3-state Potts model on the sodalite net, with J₁, J₂ and J₃

The infinite sodalite net has sites (2,1,0), (1,2,0), (2,0,1), (0,2,1), (1,0,2), (0,1,2), repeated with periods (2,2,2), (2,−2,2) and (−2,2,2), with metric R² = x² + y² + z². Each site has one of 3 colours s, and H = Σ J δ(sᵢ, sⱼ), counting each pair once, with couplings labelled by symmetry class.

class | R² | example | pairs per site
1 | 2 | (2,1,0) to (1,2,0) | 2
2 | 4 | (2,−1,0) to (2,1,0) | 1
3 | 6 | (1,2,0) to (2,0,1) | 4

Bound the ground-state energy per site, E₀, for (J₁, J₂, J₃) = (−20, 7, 4), (−2, 2, 1), (−3, 1, 1) and (−6, 1, 4).

With spatial averages P = ⟨δ(sᵢ, sⱼ)⟩, the energy per site is E = 2J₁P₁ + J₂P₂ + 4J₃P₃. An inequality that holds in every state of a small cluster can be averaged over all the cluster's symmetry images. That makes it a linear constraint on these moments in any configuration, periodic or not. Below, a, b, c, … are the values on a cluster's sites, in order, and brackets give the classes of their pairs. Each step adds a constraint that the last optimum violates, and minimizes E again. The steps were picked from a wider search, with the final certificate known.

For (−20, 7, 4), E = −40P₁ + 7P₂ + 16P₃. Term by term, E ≥ −40 at the moments (P₁, P₂, P₃) = (1, 0, 0).
On the triangle a (2,1,0), b (1,2,0), c (2,0,1) [ab, ac in class 1; bc in 3], weights −1, 1, 1 give ⟨Σ N²⟩ = 3 − 4P₁ + 2P₃ ≥ 1, or L₁ = 1 − 2P₁ + P₃ ≥ 0. Here N is the total weight of the sites of one colour, and 3 integers with a given sum have the least Σ N² when as equal as possible. It was −1 at the last optimum; now linear programming gives E ≥ −24 at (1, 0, 1).
On the right triangle a (2,−1,0), b (2,1,0), c (2,0,1) [ac, bc in 1; ab in 2], weights 1, 1, −1 give ⟨Σ N²⟩ = 3 − 4P₁ + 2P₂ ≥ 1, or L₂ = 1 − 2P₁ + P₂ ≥ 0. It was −1; now E ≥ −20 at (1/2, 0, 0).
On the tetrahedron a (2,0,−1), b (2,1,0), c (1,2,0), d (2,0,1) [ab, bc, bd in 1; ad in 2; ac, cd in 3], weights 1, −1, 1, 1 give ⟨Σ N²⟩ = 4 − 6P₁ + 2P₂ + 4P₃ ≥ 1+1, or L₃ = 1 − 3P₁ + P₂ + 2P₃ ≥ 0. It was −1/2; now E ≥ −19 at (2/3, 1/3, 1/3).
On a (2,0,−1), b (2,1,0), c (1,2,0), d (3,2,0), e (2,0,1) [ab, bc, bd, be in 1; ae, cd in 2; ac, ad, ce, de in 3], weights 1, −2, 1, 1, 1 give ⟨Σ N²⟩ = 8 − 16P₁ + 4P₂ + 8P₃ ≥ 1+1, or L₄ = 3 − 8P₁ + 2P₂ + 4P₃ ≥ 0. It was −1/3; now E ≥ −37/2 at (3/4, 1/2, 1/2).
The certificate is E + 37/2 = 10L₁ + 4L₂ + (3/2)L₄, in which no term is negative. From above, a search of periodic cells suggests colour 1 where x − y + z ≡ 1, 3 mod 8; otherwise colour 2 (24-site cell). Per cell 36 of 48, 12 of 24 and 48 of 96 pairs are alike, which matches the optimum, so E₀ = −37/2.
Relative to the ordering energy (a uniformly random configuration’s energy minus this one’s), −17/3 + 37/2 = 77/6, the gap went 168%, 43%, 12%, 3.9%, 0, and dropping one constraint reopens it to 19% (L₁), 16% (L₂) or 3.9% (L₄). For general couplings the multipliers are −2J₁ − 2J₂ − 4J₃ on L₁, −J₁ − 4J₃ on L₂ and (J₁ + J₂ + 4J₃)/2 on L₄. Varying J₃ alone, the proof holds for 13/4 ≤ J₃ ≤ 5. Below 13/4 the structure is beaten by colour 1 everywhere, with moments (1, 1, 1). Above 5 it is beaten by colour 1 at (2,1,0), (1,2,0), (3,2,0), (2,3,0), (0,2,1), (0,1,2), (0,3,2), (0,2,3); colour 2 at (1,−2,0), (2,−1,0), (−2,1,0), (−1,2,0), (2,0,1), (1,0,2), (3,0,2), (2,0,3); otherwise colour 3, with periods (4,4,0), (4,0,4), (0,4,4) (24-site cell), with moments (5/8, 1/2, 1/4).

For (−2, 2, 1), E = −4P₁ + 2P₂ + 4P₃. With L₁ to L₄, E ≥ −4/3 at (1/3, 0, 0).
On the tetrahedron a (2,0,−1), b (1,2,0), c (3,2,0), d (2,0,1) [ad, bc in 2; ab, ac, bd, cd in 3], unit weights give ⟨Σ N²⟩ = 4 + 4P₂ + 8P₃ ≥ 4+1+1, or L₅ = −1 + 2P₂ + 4P₃ ≥ 0. It was −1; now E ≥ −1 at (1/2, 0, 1/4).
The certificate is E + 1 = (1/2)L₄ + (1/2)L₅. Take colour 1 where x + y + z ≡ 0 mod 3; colour 2 for 2; otherwise colour 3 (18-site cell). Per cell 18 of 36, 0 of 18 and 18 of 72 pairs are alike, which matches the optimum, so E₀ = −1.
Relative to the ordering energy, 2/3 + 1 = 5/3, the gap went 20%, 0, and dropping one constraint reopens it to 20% (L₅). Dropping just L₄ costs nothing. For general couplings the multipliers are −J₁/4 on L₄, (J₁ + 4J₃)/4 on L₅ and J₂ − 2J₃ on P₂. Varying J₃ alone, the proof holds for 1/2 ≤ J₃ ≤ 1.

For (−3, 1, 1), E = −6P₁ + P₂ + 4P₃. With L₁ to L₅, E ≥ −5/2 at (1/2, 1/2, 0).
On a (2,0,−1), b (2,4,−1), c (1,−2,0), d (3,−2,0), e (2,−1,0), f (2,1,0), g (1,2,0), k (3,2,0), l (2,3,0), m (2,0,1), o (2,4,1), with [ab] for δ(a, b), add these lines, whose means follow the arrows:
  −3([bl] + [ce] + [de] + [lo]) − 4([ae] + [em] + [gl] + [kl]) − 10([af] + [fg] + [fk] + [fm]) → −68P₁
  4([am] + [gk]) + 2([ef] + [fl]) → 12P₂
  6([ag] + [ak] + [gm] + [km]) + 3([ac] + [ad] + [bg] + [bk] + [cm] + [dm] + [go] + [ko]) → 48P₃
Over 3¹¹ states the least sum is −26, so L₆ = 13 − 34P₁ + 6P₂ + 24P₃ ≥ 0. It was −1; now E ≥ −33/14 at (4/7, 1/2, 1/7).
On the sites of L₆, add:
  −5([ae] + [af] + [em] + [fg] + [fk] + [fm] + [gl] + [kl]) − 6([bl] + [ce] + [de] + [lo]) → −64P₁
  3([bo] + [cd]) + 2([am] + [gk]) + [ef] + [fl] → 12P₂
  3([ac] + [ad] + [ag] + [ak] + [bg] + [bk] + [cm] + [dm] + [gm] + [go] + [km] + [ko]) → 36P₃
Over 3¹¹ states the least sum is −25, so L₇ = 25 − 64P₁ + 12P₂ + 36P₃ ≥ 0. It was −3/7; now E ≥ −47/20 at (11/20, 11/20, 1/10).
The certificate is E + 47/20 = (1/5)L₁ + (2/15)L₆ + (1/60)L₇. Take colour 1 at (2,1,0), (1,2,0), (3,2,0), (2,3,0), (0,2,1), (0,1,2), (0,3,2), (0,2,3); colour 2 at (1,−2,0), (2,−1,0), (−2,1,0), (−1,2,0), (2,0,1), (1,0,2), (3,0,2), (2,0,3); otherwise colour 3, with periods (4,4,0), (4,0,4), (0,4,4) (24-site cell). Per cell 30 of 48, 12 of 24 and 24 of 96 pairs are alike, and the moments are (5/8, 1/2, 1/4), so −47/20 ≤ E₀ ≤ −9/4. The gap, (2/15)·(3/4) = 1/10, comes from L₆ = 3/4. The search did not close it.
Relative to the ordering energy, −1/3 + 9/4 = 23/12, the gap went 13%, 5.6%, 5.2%, and dropping one constraint widens it to 7.0% (L₁), 8.7% (L₆) or 5.6% (L₇). The simpler choice of colour 1 where x + y + z ≡ 0 mod 3; colour 2 for 2; otherwise colour 3 (18-site cell) has moments (1/2, 0, 1/4), so the certificate's nonzero terms are L₁ = 1/4, L₆ = 2 and L₇ = 2, and it lies (1/5)·(1/4) + (2/15)·2 + (1/60)·2 = 7/20 above the lower bound.

For (−6, 1, 4), E = −12P₁ + P₂ + 16P₃. With L₁ to L₇, E ≥ −16/3 at (1/2, 2/3, 0).
On a (2,0,−1), b (0,2,−1), c (2,−1,0), d (2,1,0), e (−1,2,0), f (1,2,0), g (2,0,1), k (0,2,1), l (0,−1,2), m (−1,0,2), o (1,0,2), p (0,1,2), add:
  −3([ad] + [bf] + [cg] + [ek] + [lo] + [mp]) − 4([dg] + [fk] + [op]) − 8([df] + [go] + [kp]) → −54P₁
  3([ag] + [bk] + [cd] + [ef] + [lp] + [mo]) → 18P₂
  17([dk] + [do] + [fg] + [fp] + [gp] + [ko]) + 12([af] + [bd] + [co] + [ep] + [gl] + [km]) → 174P₃
  3([ap] + [bo] + [ck] + [dm] + [eg] + [fl]) − 3([ae] + [al] + [bc] + [bm] + [cm] + [el]) → 0, in a further class 7, with R² = 14
Over 3¹² states the least sum is −12, so L₈ = 2 − 9P₁ + 3P₂ + 29P₃ ≥ 0. It was −1/2; now E ≥ −31/6 at (1/2, 5/6, 0).
The certificate is E + 31/6 = (9/2)L₁ + (1/3)L₈ + (11/6)P₃. Take colour 1 at (1,0,−2), (3,0,−2), (0,1,−2), (0,3,−2), (1,0,2), (3,0,2), (0,1,2), (0,3,2); colour 2 at (0,2,−1), (1,2,0), (3,2,0), (0,2,1), (2,0,3), (2,1,4), (2,3,4), (2,0,5); otherwise colour 3, with periods (4,0,0), (0,4,0), (0,0,8) (24-site cell). Per cell 24 of 48, 20 of 24 and 0 of 96 pairs are alike, which matches the optimum, so E₀ = −31/6.
Relative to the ordering energy, 5/3 + 31/6 = 41/6, the gap went 2.4%, 0, and dropping one constraint reopens it to 7.7% (L₁) or 2.4% (L₈). As P₂ = 5/6 − (3/2)L₁ + (1/3)L₈ − (49/6)P₃, any configuration within ε of E₀ has 5/6 − (49/11)ε ≤ P₂ ≤ 5/6 + ε.

The searches whose results were kept took 0.7 s.